Temple and Lehmann bounds for an ion with a frozen exponential core in the s wave

In the continuum in three dimensions, H = −½∇² + V(r) in atomic units, with V(r) = −2/r − 2(1/r + 6)e^(−12r). Bound the lowest level E with ℓ = 0, using N-term polynomials in r times r e^(−3r) or in r² times r e^(−1.75r²) as reduced radial functions. Errors are relative to the binding energy.

Bounds are rounded outwards (lower ones down, upper ones up), and Temple's parameter ρ is rounded down. Errors and the gap come from the printed numbers.

Temple's bound, E ≥ ⟨H⟩ − σ²/(ρ − ⟨H⟩) with σ² = ⟨H²⟩ − ⟨H⟩², follows from (H − E)(H − ρ) ≥ 0. It needs a ρ above ⟨H⟩ and no higher than the rest of this sector's spectrum. Interval arithmetic shows V ≥ −1.181 − 0.5245695/sinh²(2.1r) − 21.746592 sech²(2.1r). That Pöschl–Teller potential, a constant plus ½[α²s(s − 1)/sinh²(αr) − α²b(b + 1) sech²(αr)] with α = 2.1, s = 0.61 and b = 2.68, adds ½[−α²(b − s − 2n)²] to that constant for n nodes. It therefore has its second level at −1.181 + ½[−(2.1·0.07)²] ≈ −1.192, so take ρ = −1.2. For reference, node counting gives −2.6738442 < E < −2.6738441. The tables give the N-term Ritz upper bound, that state's variance and Temple bound, and Lehmann's lower bound. Brackets give errors from the middle of the node count's interval.

For u = r e^(−3r), Hu/u = 1/r − 4.5 − 2e^(−12r)/r − 12e^(−12r). ⟨1/r⟩ = 3, ⟨e^(−12r)/r⟩ = 1/3 ≈ 0.333333 and ⟨e^(−12r)⟩ = 1/27 ≈ 0.0370370, so ⟨H⟩ ≈ −2.61111. The square is 1/r² − 9/r + 20.25 − 4e^(−12r)/r² − 6e^(−12r)/r + 108e^(−12r) + 4e^(−24r)/r² + 48e^(−24r)/r + 144e^(−24r), so ⟨H²⟩ ≈ 18.000 − 27.000 + 20.250 − 24.000 − 2.000 + 4.000 + 14.400 + 5.760 + 1.152 ≈ 10.562 and σ² ≈ 3.744. Temple subtracts 3.744/1.411 ≈ 2.653.
With u normalized and ru added, the matrices of 1, H and H² are S ≈ [[1, 0.5], [0.5, 0.333333]], H ≈ [[−2.61111, −1.39815], [−1.39815, −0.528807]] and G ≈ [[10.562, 7.88198], [7.88198, 9.13206]]. From the unrounded entries, Ritz's equation is λ² + 0.0123457λ − 6.88855 ≈ 0. Lehmann's bound, the best Temple bound in the span, is the root below ρ of det(G − ρH − λ(H − ρS)), here λ² − 6.68604λ − 54.1050 ≈ 0.
N | Ritz | its σ² | its Temple bound | Lehmann
1 | −2.611 (2.4%) | 3.74 | −5.27 (97%) | −5.27 (97%)
2 | −2.6307 (1.6%) | 4.877 | −6.04 (126%) | −4.74 (77%)
3 | −2.6672 (0.25%) | 1.48 | −3.68 (38%) | −2.93 (9.6%)
4 | −2.6709 (0.11%) | 0.692 | −3.15 (18%) | −2.78 (4.0%)
6 | −2.67357 (0.010%) | 0.0753 | −2.725 (1.9%) | −2.6809 (0.26%)
8 | −2.673823 (0.00079%) | 0.00333 | −2.6761 (0.084%) | −2.67426 (0.016%)
At N = 8 (70 ms), the Ritz state's innermost 1% of probability carries 70% of σ², and its outermost 1% carries 1%. The node count's ρ = −0.57 would take Lehmann's bound to −2.67408 (0.0088%).

For u = r e^(−1.75r²), Hu/u = −2/r + 5.25 − 6.125r² − 2e^(−12r)/r − 12e^(−12r). ⟨1/r⟩ = √14/√π ≈ 2.111004, ⟨r²⟩ = 3/7 ≈ 0.4285714, ⟨e^(−12r)/r⟩ ≈ 0.09041292 and ⟨e^(−12r)⟩ ≈ 0.01338902, so ⟨H⟩ ≈ −1.93850. The square is 4/r² − 21/r + 27.5625 + 24.5r − 64.3125r² + 37.515625r⁴ + 8e^(−12r)/r² + 27e^(−12r)/r − 126e^(−12r) + 24.5r e^(−12r) + 147r²e^(−12r) + 4e^(−24r)/r² + 48e^(−24r)/r + 144e^(−24r), so ⟨H²⟩ ≈ 28.00000 − 44.33109 + 27.56250 + 14.77703 − 27.56250 + 11.48438 + 9.42943 + 2.44115 − 1.68702 + 0.07055 + 0.11784 + 2.43394 + 1.18904 + 0.28725 ≈ 24.2125 and σ² ≈ 20.455. Temple subtracts 20.455/0.73850 ≈ 27.70.
Adding r²u gives S ≈ [[1, 0.428571], [0.428571, 0.306122]], H ≈ [[−1.9385, −0.846667], [−0.846667, −0.101853]] and G ≈ [[24.2125, 3.40734], [3.40734, 2.88969]]. From the unrounded entries, Ritz's equation is λ² − 0.248607λ − 4.24178 ≈ 0. Lehmann's is λ² + 17.4740λ − 178.933 ≈ 0.
N | Ritz | its σ² | its Temple bound | Lehmann
1 | −1.938 (28%) | 20.45 | −29.7 (1010%) | −29.7 (1010%)
2 | −1.939 (27%) | 20.0 | −29.1 (988%) | −24.8 (828%)
3 | −2.255 (16%) | 21.87 | −23.0 (760%) | −16.4 (513%)
4 | −2.27 (15%) | 23.7 | −24.5 (816%) | −15.5 (480%)
6 | −2.38 (11%) | 26.56 | −24.9 (831%) | −13.4 (401%)
8 | −2.446 (8.5%) | 28.47 | −25.3 (846%) | −12.54 (369%)
At N = 8 (2.4 s), the Ritz state's innermost 1% of probability carries 85% of σ², and its outermost 1% carries under 1%.

With ρ = −1.2, the tables give at best −2.67426 ≤ E ≤ −2.673823, a gap of 0.016%.